How small can Np¹⁴⁺ be?

The neptunium ion Np¹⁴⁺ has 79 electrons and a fixed nucleus, with H = Σᵢ(−½∇ᵢ² − 93/rᵢ) + W (continuum, nonrelativistic, atomic units), where W sums 1/rᵢⱼ over 3081 pairs. What do bounds on energies prove about ⟨Σrᵢ⟩, ⟨Σrᵢ²⟩ and ⟨Σ1/rᵢ²⟩ in an exact ground state, of energy E?

Bounds are rounded outwards (lower ones down, upper ones up), as are the two percentages that pin ⟨Σ1/rᵢ²⟩. The gap and percentages come from the printed numbers.

The Hartree–Fock determinant [Xe] 4f¹⁴ 5d¹⁰ 6s ²S gives E ≤ −26281. So for an observable A and any number t, a lower bound L on H + tA gives, in the ground state, t⟨A⟩ ≥ L − E ≥ L + 26281. Smearing the 79 electrons to Gaussians of width s lowers their repulsion, and their difference from a screening charge (charges q shaped like exp(−r²/a²)) has a positive Coulomb energy. Dropping that square gives Onsager's inequality W ≥ Σᵢu(rᵢ) − D, with u(r) = maxₛ[Σq erf(r/√(a² + s²))/r − 1/(√(2π)s)] and D = ΣΣqq′/√(π(a² + a′²)). That leaves independent electrons, whose lowest levels we add up. At t = 0, (q, a) = (3.5, 0.022), (13.3, 0.077), (33.4, 0.23), (28.6, 0.61) gives D ≤ 9438.48 (the unrounded sum of self-energies near 222, 916, 1935, 535 and cross terms near 656, 571, 185, 2067, 698, 1653). At a few radii, with one term for each Gaussian and the smeared electron's self-energy last, adding the terms as rounded:

r | best s | u(r) | screened charge 93 − ru
0.01 | 0.012 | 150 + 192 + 164 + 53 − 33 = 526 | 87.7
0.03 | 0.017 | 102 + 182 + 162 + 53 − 23 = 476 | 78.7
0.1 | 0.035 | 35.0 + 120.4 + 152.5 + 52.3 − 11.4 = 348.8 | 58.1
0.3 | 0.083 | 11.7 + 44.3 + 102.1 + 48.6 − 4.8 = 201.9 | 32.4
1 | 0.31 | 3.50 + 13.30 + 33.39 + 27.49 − 1.29 = 76.39 | 16.6
3 | 1.2 | 1.17 + 4.43 + 11.13 + 9.52 − 0.33 = 25.92 | 15.2

Lower bounds on the filled levels of −½∇² − 93/r + u are 1s² −3815.41, 2s² −676.12, 2p⁶ −656.48, 3s² −179.79, 3p⁶ −169.80, 3d¹⁰ −150.69, 4s² −53.31, 4p⁶ −48.58, 4d¹⁰ −39.61, 4f¹⁴ −27.12, 5s² −18.68, 5p⁶ −16.74, 5d¹⁰ −13.27, 5f −9.03, so E ≥ −17260.63 − 9438.48 ≥ −26700. That gap, 419 or 1.6% of the upper bound's size, gets divided by t, so t can't be small, while a large t distorts the atom.

The virial theorem puts the kinetic energy at T ≤ 26700. Hardy's inequality gives ⟨Σ1/rᵢ²⟩ ≤ 8T ≤ 213600. Filling oscillator shells, 2 × 1.5 + 6 × 2.5 + 12 × 3.5 + 20 × 4.5 + 30 × 5.5 + 9 × 6.5 = 373.5, gives ⟨Σrᵢ²⟩ ≥ 373.5²/2T ≥ 2.6. Filling hydrogenic ones gives ⟨Σ1/rᵢ⟩ ≤ 2√((2/2 + 8/8 + 18/18 + 32/32 + 19/50)T) ≤ 684, so ⟨Σrᵢ⟩ ≥ 79²/684 ≥ 9.1. Adding tA to the one-electron potential, and refitting the screening, gives, around the best t:

A | t | L | ⟨A⟩
Σ1/rᵢ² | −0.015 | −27440 | ≤ 77267
Σ1/rᵢ² | −0.03 | −28294 | ≤ 67100
Σ1/rᵢ² | −0.07 | −31514 | ≤ 74758
Σ1/rᵢ² | 0.03 | −25465 | ≥ 27200
Σ1/rᵢ² | 0.07 | −24163 | ≥ 30257
Σ1/rᵢ² | 0.15 | −22241 | ≥ 26933
Σrᵢ | 70 | −24910 | ≥ 19.5
Σrᵢ | 150 | −23108 | ≥ 21.1
Σrᵢ | 300 | −20073 | ≥ 20.6
Σrᵢ² | 100 | −25535 | ≥ 7.4
Σrᵢ² | 200 | −24667 | ≥ 8.0
Σrᵢ² | 500 | −22770 | ≥ 7.0

With the term 200r², (q, a) = (2.4, 0.018), (10.1, 0.06), (21.8, 0.16), (44.5, 0.34) gives D ≤ 11307.63 and, per electron, the lower bounds 1s² −3771.60, 2s² −635.25, 2p⁶ −615.13, 3s² −141.78, 3p⁶ −131.71, 3d¹⁰ −112.32, 4s² −8.24, 4p⁶ −3.67, 4d¹⁰ 4.72, 4f¹⁴ 15.19, 5s² 54.94, 5p⁶ 57.11, 5d¹⁰ 60.63, 5g 61.93, so H + tA ≥ −13359.37 − 11307.63 ≥ −24667. Hence ⟨Σrᵢ²⟩ ≥ (−24667 + 26281)/200 ≥ 8.0. Compared with t = 0, this filling has 1 more in 5g, with 1 fewer in 5f.

With the term 150r, (q, a) = (2.7, 0.019), (11.1, 0.064), (28.6, 0.18), (36.6, 0.38) gives D ≤ 11295.09 and, per electron, the lower bounds 1s² −3766.18, 2s² −624.60, 2p⁶ −605.52, 3s² −123.13, 3p⁶ −113.70, 3d¹⁰ −95.80, 4s² 15.97, 4p⁶ 20.39, 4d¹⁰ 28.48, 4f¹⁴ 38.71, 5s² 75.05, 5p⁶ 77.23, 5d¹⁰ 80.94, 5f 84.70, so H + tA ≥ −11812.54 − 11295.09 ≥ −23108. Hence ⟨Σrᵢ⟩ ≥ (−23108 + 26281)/150 ≥ 21.1.

The term −0.03/r² lowers the effective l of s states to √(¼ − 0.06) − ½ = −0.064. Then (q, a) = (3.3, 0.02), (13.5, 0.074), (33.6, 0.23), (28.1, 0.6) gives D ≤ 9539.45 and, per electron, the lower bounds 1s² −4413.44, 2s² −738.07, 2p⁶ −671.97, 3s² −193.80, 3p⁶ −173.05, 3d¹⁰ −151.79, 4s² −57.04, 4p⁶ −49.37, 4d¹⁰ −39.82, 4f¹⁴ −27.14, 5s² −19.86, 5p⁶ −17.12, 5d¹⁰ −13.50, 6s −9.46, so H + tA ≥ −18754.00 − 9539.45 ≥ −28294. Hence ⟨Σ1/rᵢ²⟩ ≤ (−28294 + 26281)/(−0.03) ≤ 67100.

For comparison, per electron in the determinant's (not canonical) orbitals:

subshell | ⟨1/r²⟩ | ⟨r⟩ | ⟨r²⟩
1s | 17126 | 0.0163 | 0.000353
2s | 1944 | 0.0680 | 0.00541
2p | 650 | 0.0573 | 0.00397
3s | 457 | 0.169 | 0.0325
3p | 153 | 0.160 | 0.0296
3d | 89.8 | 0.139 | 0.0224
4s | 125 | 0.359 | 0.145
4p | 41.8 | 0.358 | 0.145
4d | 23.5 | 0.354 | 0.144
4f | 14.5 | 0.340 | 0.134
5s | 33.2 | 0.731 | 0.595
5p | 10.9 | 0.758 | 0.641
5d | 5.65 | 0.822 | 0.759
6s | 9.79 | 1.39 | 2.13
sum over all 79 | 45907 | 30.0 | 19.7

So ⟨Σ1/rᵢ²⟩, of which 1s supplies 75%, is pinned between 65% and 147% of the determinant's value. The bound on ⟨Σrᵢ⟩ reaches 70% (from T alone, 30%), and that on ⟨Σrᵢ²⟩, of which 5d supplies 39%, reaches 41% (from T alone, 13%). Neither gets an upper bound, since for t < 0 the energy is unbounded below.